Bosons with frustrated hopping on the Union Jack lattice at filling 1/2

Each site of the infinite Union Jack lattice (a square lattice of A sites, with a B site in every square joined to its corners) holds any number of bosons, n = b†b. An A site (1/2 of all) has 4 square bonds and 4 diagonal bonds, and a B site has 4 diagonal bonds.
H = Σ_square K_ij + ½ Σ_diagonal K_ij + Σ u_i, with K_ij = b_i†b_j + h.c. and u = 8n(n − 1).
Bound e, the lowest energy per site at mean density ⟨n⟩ = 1/2.

Bounds and percentage ranges are rounded outwards (lower ends down, upper ends up). Gaps and other percentages come from the printed numbers.

Anderson's bound writes H as a sum of overlapping cluster Hamiltonians h, each at least its lowest level. A chemical potential handles the density: replacing u by v = u + 0.5n shifts e by 0.25. Each h conserves N = Σ n, so small N can be diagonalized (levels at or near the minimum are rounded down, to certified floors). For the tail of large N, h is bounded by a sum of one-site floors, since ±K_ij ≤ n_i + n_j.
A square bond has h = K₁₂ + (1/6)(v₁ + v₂). On |0, 2⟩, |1, 1⟩, |2, 0⟩ it is [17/6, √2, 0; √2, 1/6, √2; 0, √2, 17/6]. For N = 0…2 the lowest levels are 0, −0.9167, −0.904. For whole n the floor is (4/3)n² − 2.25n ≥ 2n − 19/6 on each end, so h ≥ 2N − 19/3, which is at least −0.3334 from N = 3 on.
A diagonal bond, from A to B, has h = ½K₁₂ + (1/12)v₁ + ¼v₂. On |0, 2⟩, |1, 1⟩, |2, 0⟩ it is [17/4, ½√2, 0; ½√2, 1/6, ½√2; 0, ½√2, 17/12]. For N = 0…2 the lowest levels are 0, −0.4184, −0.245. For whole n the floor is (2/3)n² − 1.125n ≥ n − 19/12 on A and 2n² − 2.375n ≥ n − 1.375 on B, so h ≥ N − 71/24, which is at least 0.0416 from N = 3 on.
So e ≥ −0.25 − 0.9167 + 2 × (−0.4184) ≥ −2.004.

Trial states bound e from above. The best Gutzwiller product of one-site states that was found has probabilities P(0), P(1), … ≈ 0.433, 0.547, 0.020, <0.001, … with |⟨b⟩| = 0.64 on A, and 0.589, 0.411, <0.001, … with |⟨b⟩| = 0.50 on B; its phases are optimized over a 4-site cell. From its unrounded amplitudes, on-site energy 0.169 and hopping −0.88 give e ≤ −0.711. Products of clusters of 2 and 1 sites, holding 1/4 of the square bonds, give −0.720. Those of 3 and 1 sites, holding 1/4 of the square bonds and 1/4 of the diagonal bonds, give −0.722. Those of 4 sites, holding 1/4 of the square bonds and 1/2 of the diagonal bonds, give −0.723.

In the table, a cluster's bonds first have equal weights within a class, each with its share of its ends. Then each u, n and bond gets its own weight. The chemical potential is optimized for every entry. Sectors up to the listed N are certified one by one. Gaps from the reweighted bounds to −0.723 are relative to T = 0.892, the size of the hopping energy in the cluster product.
clusters | sites | N ≤ | states in the largest sector | e ≥ (equal) | e ≥ (reweighted) | gap | seconds
bonds | 2, 2 | 24 | 25 | −2.003 | −2.001 | 143% | 0.4
pairs of adjacent bonds of one class | 3, 3, 3 | 5 | 21 | −1.775 | −1.732 | 113% | 0.3
triangles | 3 | 5 | 21 | −1.050 | −1.050 | 37% | 0.03
two triangles on one bond | 4, 4 | 6 | 84 | −1.079 | −0.974 | 28% | 0.6

Once averaged over the lattice's symmetries, a state has the same ⟨n⟩, ⟨u⟩ and ⟨K⟩ throughout each class, and reweighting exploits that. The optimum of the equally weighted two triangles on one bond has these uncertified averages (leaving out a cluster whose bonds' best weights are nearly 0, where any missing share lies):
part | averages | its best share of the class's u or K
α: 2 A sites of degree 2 | ⟨n⟩ = 0.63, ⟨u⟩ = 0.42 | 0.46
β: 1 A site of degree 3 | ⟨n⟩ = 0.62, ⟨u⟩ = 0.33 | 0.54
γ: 1 B site of degree 3 | ⟨n⟩ = 0.33, ⟨u⟩ = 0.01 | 1.00
2 square bonds α–β | ⟨K⟩ = −1.04 | 1.00
2 diagonal bonds α–γ | ⟨K⟩ = −0.70 | 0.48
1 diagonal bond β–γ | ⟨K⟩ = 0.56 | 0.52
After reweighting, ⟨u⟩ = 0.33 on A sites, ⟨u⟩ = 0.01 on B sites, ⟨K⟩ = −1.03 on square bonds and ⟨K⟩ = −0.12 on diagonal bonds. Leaving the weights of n, of u or of the bonds unoptimized gives −0.987, −0.984 or −1.063. With all weights free, also making equivalent sites agree on every P(n) up to n = 4 adds nothing visible. Thus −0.974 ≤ e ≤ −0.723, and the Gutzwiller bound is too high by 1.3% to 30% of T.

With the hopping scaled by s, using reweighted two triangles on one bond:
s | e ≥ | Gutzwiller e ≤ | its largest |⟨b⟩|
1/4 | −0.205 | −0.148 | 0.53
1/2 | −0.439 | −0.315 | 0.57
3/4 | −0.697 | −0.502 | 0.60
5/4 | −1.268 | −0.943 | 0.68
3/2 | −1.573 | −1.199 | 0.71
2 | −2.222 | −1.784 | 0.78
As e is concave in s, the true hopping energy at s = 1 is at least (−2.222 + 0.723)/1 = −1.499 and at most (−0.723 + 0.205)/0.75 < −0.690.